31 particles with the Coulomb repulsion 1/r in a periodic 2D cell

31 identical classical particles lie in a periodic cell of area 31, which is a 60° rhombus. They and their images interact by v(r) = 1/r, in a uniform neutralizing background. Enclose e₀, the least value of the energy per particle e.

Bounds, including the one on the difference from the infinite crystal, are rounded outwards (lower ones down, upper ones up) after allowing for numerical error, which can move even a round value. Gaps come from the printed bounds.

The edges are 5.983, 5.983, and the wave exp(2πik·x) with indices (n₁ n₂) has k² = q/26.847, where q = n₁² + n₂² − n₁n₂. Take Ewald's split v = s + w with s = erfc(√π r)/r, and let a hat denote the Fourier transform. Then e = b + ½ Σ s(r) + ½ Σ m ŵ(k). The first sum is over a particle's partners and images, averaged over particles, and the second over k ≠ 0, with m = |Σ exp(2πik·x)|²/961. The constant is b = [−ŝ(0) − w(0)]/2 = −2. Both sums are nonnegative, so e₀ ≥ −2.0001.

A Bravais lattice fits if its reciprocal basis has integer indices with determinant ±31. The best found are:
basis | q | first three r (partners) | ½ Σ s | ½ Σ m ŵ | e, at most
(1 6) (6 5) | 31, 31 | 1.075 (6), 1.861 (6), 2.149 (6) | 0.0197421053 | 0.0197421053 | −1.960515789
(1 5) (7 4) | 21, 37 | 0.884 (2), 1.174 (2), 1.266 (2) | 0.034102 | 0.034102 | −1.9317
(3 5) (5 −2) | 19, 39 | 0.841 (2), 1.205 (2), 1.351 (2) | 0.04424 | 0.04424 | −1.9115
(1 4) (8 1) | 13, 57 | 0.696 (2), 1.392 (2), 1.457 (2) | 0.1172 | 0.1172 | −1.765
None of 304 numerical descents beats the first.

Following Delsarte and Yudin, move a function g(x) = Σ g_k cos(2πk·x)/31 from the first sum to the second. Both stay nonnegative if g lies below s summed over images and g_k ≥ −ŵ(k), and the bound rises by [g₀ − g(0)]/2. Linear programs find g, and Taylor bounds on boxes prove the inequality. Gaps are relative to the 0.0395 between b and the upper bound. Unused waves have g_k = 0, so their ½ Σ m ŵ is dropped, which is listed for the best trial on the same scale. The relaxed (dual) optimum can give an unused wave an impossible m ≤ −0.002, and the first with k² < 5.5 is named.
q up to | waves | lower bound | gap | dropped | violated | seconds
9 | 36 | −1.9931 | 82% | 50% | m(4 2) = −0.22 | 0.2
16 | 60 | −1.9841 | 60% | 50% | m(5 3) = −0.22 | 0.2
28 | 108 | −1.9804 | 50% | 50% | m(6 6) = −0.098 | 0.2
57 | 210 | −1.9605548 | 0.099% | under 0.1% | m(9 5) = −0.026 | 0.4 (second of two passes)
84 | 312 | −1.96052094 | 0.013% | under 0.1% | – | 1.2
133 | 498 | −1.960515835 | 0.00012% | under 0.1% | – | 0.2 (second of two passes)
So −1.960515835 ≤ e₀ ≤ −1.960515789. The smallest gaps also reflect the solver's tolerance, which tightens from row to row.

Some waves of the best certificate, with m averaged over those related by symmetry (uncertified; 0 means zero within the solvers' tolerance):
indices | number | q | k | ŵ | ŵ + g_k | m, relaxed | m, trial
(1 1) | 6 | 1 | 0.193 | 3.26 | 3.30 | 0 | 0
(2 1) | 6 | 3 | 0.334 | 1.20 | 1.22 | 0 | 0
(2 2) | 6 | 4 | 0.386 | 0.863 | 0.873 | 0 | 0
(3 2) | 12 | 7 | 0.511 | 0.393 | 0.385 | 0 | 0
(3 3) | 6 | 9 | 0.579 | 0.253 | 0.238 | 0 | 0
(4 2) | 6 | 12 | 0.669 | 0.140 | 0.119 | 0 | 0
(4 3) | 12 | 13 | 0.696 | 0.117 | 0.0952 | 0 | 0
(4 4) | 6 | 16 | 0.772 | 0.0686 | 0.0461 | 0 | 0
(5 3) | 12 | 19 | 0.841 | 0.0416 | 0.0208 | 0 | 0
(5 4) | 12 | 21 | 0.884 | 0.0301 | 0.0117 | 0 | 0
(5 5) | 6 | 25 | 0.965 | 0.0161 | 0.0016 | 0 | 0
(6 3) | 6 | 27 | 1.003 | 0.0119 | 4.4×10⁻⁶ | 0 | 0
(6 4) | 12 | 28 | 1.021 | 0.0103 | 2.2×10⁻⁶ | 0 | 0
(6 5) | 12 | 31 | 1.075 | 0.00658 | 0 | 0.50 | 0.50
(6 6) | 6 | 36 | 1.158 | 0.00320 | 3.5×10⁻⁶ | 0 | 0
(7 4) | 12 | 37 | 1.174 | 0.00277 | 3.5×10⁻⁶ | 0 | 0
(7 5) | 12 | 39 | 1.205 | 0.00209 | 1.9×10⁻⁵ | 0 | 0
(7 6) | 12 | 43 | 1.266 | 0.00119 | 0.00088 | 0 | 0

The infinite triangular crystal has e = −1.960515789. The trial matches that, and nothing in this cell is more than 4.6×10⁻⁸ lower.